Density-matrix conditions for a 12-site piece of the triangular lattice in the Hubbard model

The sites, with one orbital each, lie on a triangular grid:

 1   2           3
   4   5   6   7   8
         9      10
      11  12

The 17 nearest-neighbour bonds are 1–2, 4–5–6–7–8, 11–12, 1–4, 2–4, 2–5, 3–7, 3–8, 5–9, 6–9, 7–10, 8–10, 9–11 and 9–12. The Hamiltonian is H = −t Σ hᵢⱼ + Σ εᵢnᵢ + U Σ nᵢ↑nᵢ↓, where hᵢⱼ = Σσ (c†ᵢσ cⱼσ + h.c.) hops along a bond. Here t = 1 and U = 8, so energies are in units of t. The site energy εᵢ is −3 on site 6, and 0 elsewhere.

We bound E₀, the lowest energy of this finite lattice model with 14 electrons and any spin, by minimizing ⟨H⟩ under conditions that every two-electron density matrix obeys. The dual solutions are verified in interval arithmetic.

Bounds are rounded outwards (lower ones down, upper ones up). Gaps, gains and their percentages come from the printed numbers.

The one-electron levels are −4.143, −2.619, −2.264, −1.752, 0, 0.025, 1 (three times), 1.213, 1.633 and 1.907, so 14 free electrons leave an open shell, with two in the three orbitals at 1. The best determinant found, with Sᶻ = 2, gives E₀ ≤ 5.014 and a Lanczos vector of spin 1 over 627,264 determinants gives E₀ ≤ 4.029, a correlation energy of 0.985.

Averaged over spin rotations and the eight permutations of the sites that preserve H, the one- and two-electron density matrices have 2166 distinct entries, which fix ⟨H⟩ and are tied by ⟨Σnᵢ⟩ = 14 and ⟨c†c(Σnᵢ − 14)⟩ = 0. Condition D asks for ⟨A†A⟩ ≥ 0 for every combination A of products cc, which gives blocks of 78 singlet and 66 triplet pairs. Alone, it lets all 91 electron pairs take the ground state of two electrons with the one-body terms divided by 13. That energy is at least −0.5302 for a singlet and −0.5202 for a triplet, so E₀ ≥ 91×(−0.5302) = −48.2482. This puts 11.24 electrons in one orbital.

Q does the same for c†c†, and G for c†c less a constant, with 144 charge and 144 spin operators. T1 and T2 ask for ⟨A†A + AA†⟩ ≥ 0 with A made of ccc or of c†cc, in which three-electron terms cancel. Here their terms lie on at most two sites or on one of the 23 connected triples. Symmetry splits the blocks further.

conditions | largest block | seconds | E₀ ≥ | gap/correlation energy
DQ | 48 | 3.1 | −0.052 | 414%
DG | 84 | 6.7 | 0.134 | 395%
DQG | 84 | 6.7 | 2.553 | 150%
DQG + T1 | 102 | 8.1 | 2.978 | 107%
DQG + T2 terms within a bond | 84 | 7.2 | 2.802 | 125%
DQG + T2 terms on any two sites | 234 | 8.6 | 3.017 | 103%
DQG + T1 + T2 | 315 | 21 | 3.429 | 61%

The optima found violate the missing conditions by these lowest eigenvalues, for A with a unit vector of coefficients over distinct products of spin orbitals.

optimum | Q (singlet, triplet) | G (charge, spin) | T1 (spin ½, 3/2) | T2 (spin ½, 3/2)
D | −5.6, −5.6 | −28, −67 | −5.0, −4.5 | −43, −43
DQ | imposed | −0.54, −0.73 | −0.16, −0.063 | −0.71, −0.81
DG | −0.18, −0.057 | imposed | −0.12, −0.015 | −0.20, −0.090
DQG | imposed | imposed | −0.080, −0.0070 | −0.10, −0.077
DQG + T1 | imposed | imposed | imposed | −0.048, −0.068

A most violated T2 operator at the DQG optimum has 1%, 69% and 30% of its weight on one, two and three sites. Of the 0.876 that T1 and T2 gain together, T1 alone brings 49% and T2 within bonds 28%. Taking one block out of DQG lowers its unrounded bound by 2.286 for Q's singlets, 0.506 for G's spin block, 0.245 for D's singlets, 0.039 for Q's triplets and 0.038 for G's charge block, and by under 0.001 for D's triplets. Some of the uncertified optimal moments compare with the symmetry-averaged trial state's as follows.

moment | DQ | DQG | all five | trial state
⟨n₁⟩ | 1.121 | 1.104 | 1.105 | 1.017
⟨n₂⟩ | 1.103 | 1.113 | 1.115 | 1.070
⟨n₃⟩ | 1.162 | 1.120 | 1.133 | 1.197
⟨n₅⟩ | 1.144 | 1.142 | 1.150 | 1.119
⟨n₆⟩ | 1.724 | 1.742 | 1.685 | 1.675
⟨n₁↑n₁↓⟩ | 0.126 | 0.116 | 0.125 | 0.051
⟨n₂↑n₂↓⟩ | 0.110 | 0.127 | 0.135 | 0.092
⟨n₃↑n₃↓⟩ | 0.165 | 0.130 | 0.147 | 0.205
⟨n₅↑n₅↓⟩ | 0.152 | 0.164 | 0.183 | 0.162
⟨n₆↑n₆↓⟩ | 0.724 | 0.743 | 0.687 | 0.679
⟨h₁₂⟩ | 0.796 | 0.621 | 0.594 | 0.584
⟨h₂₄⟩ | 0.436 | 0.418 | 0.340 | 0.139
⟨h₂₅⟩ | 0.700 | 0.601 | 0.624 | 0.629
⟨h₃₇⟩ | 0.682 | 0.593 | 0.592 | 0.565
⟨h₃₈⟩ | 0.824 | 0.625 | 0.572 | 0.582
⟨S₁·S₂⟩ | −0.494 | −0.234 | −0.252 | −0.406
⟨S₂·S₄⟩ | −0.058 | 0.015 | 0.084 | 0.194
⟨S₂·S₅⟩ | −0.352 | −0.182 | −0.217 | −0.299
⟨S₃·S₇⟩ | −0.297 | −0.191 | −0.171 | −0.079
natural occupation 6 | 1.647 | 1.346 | 1.340 | 1.287
natural occupation 7 | 0.885 | 0.928 | 0.946 | 1.000
natural occupation 8 | 0.791 | 0.904 | 0.858 | 1.000
natural occupation 9 | 0.663 | 0.795 | 0.855 | 0.746

As U varies, the first three rungs give these lower bounds.

U | best determinant | trial spin | E₀ ≤ | DQ | DG | DQG | last gap/correlation energy
−4 | −40.078 | 0 | −41.113 | −195.306 | −41.898 | −41.376 | 25%
1 | −15.408 | 1 | −15.539 | −16.107 | −15.732 | −15.616 | 59%
2 | −11.441 | 1 | −11.947 | −13.374 | −12.532 | −12.231 | 56%
4 | −4.742 | 1 | −5.828 | −8.624 | −7.448 | −6.648 | 76%
8 | 5.014 | 1 | 4.029 | −0.052 | 0.134 | 2.553 | 150%
16 | 21.787 | 2 | 21.208 | 16.317 | 11.814 | 19.273 | 334%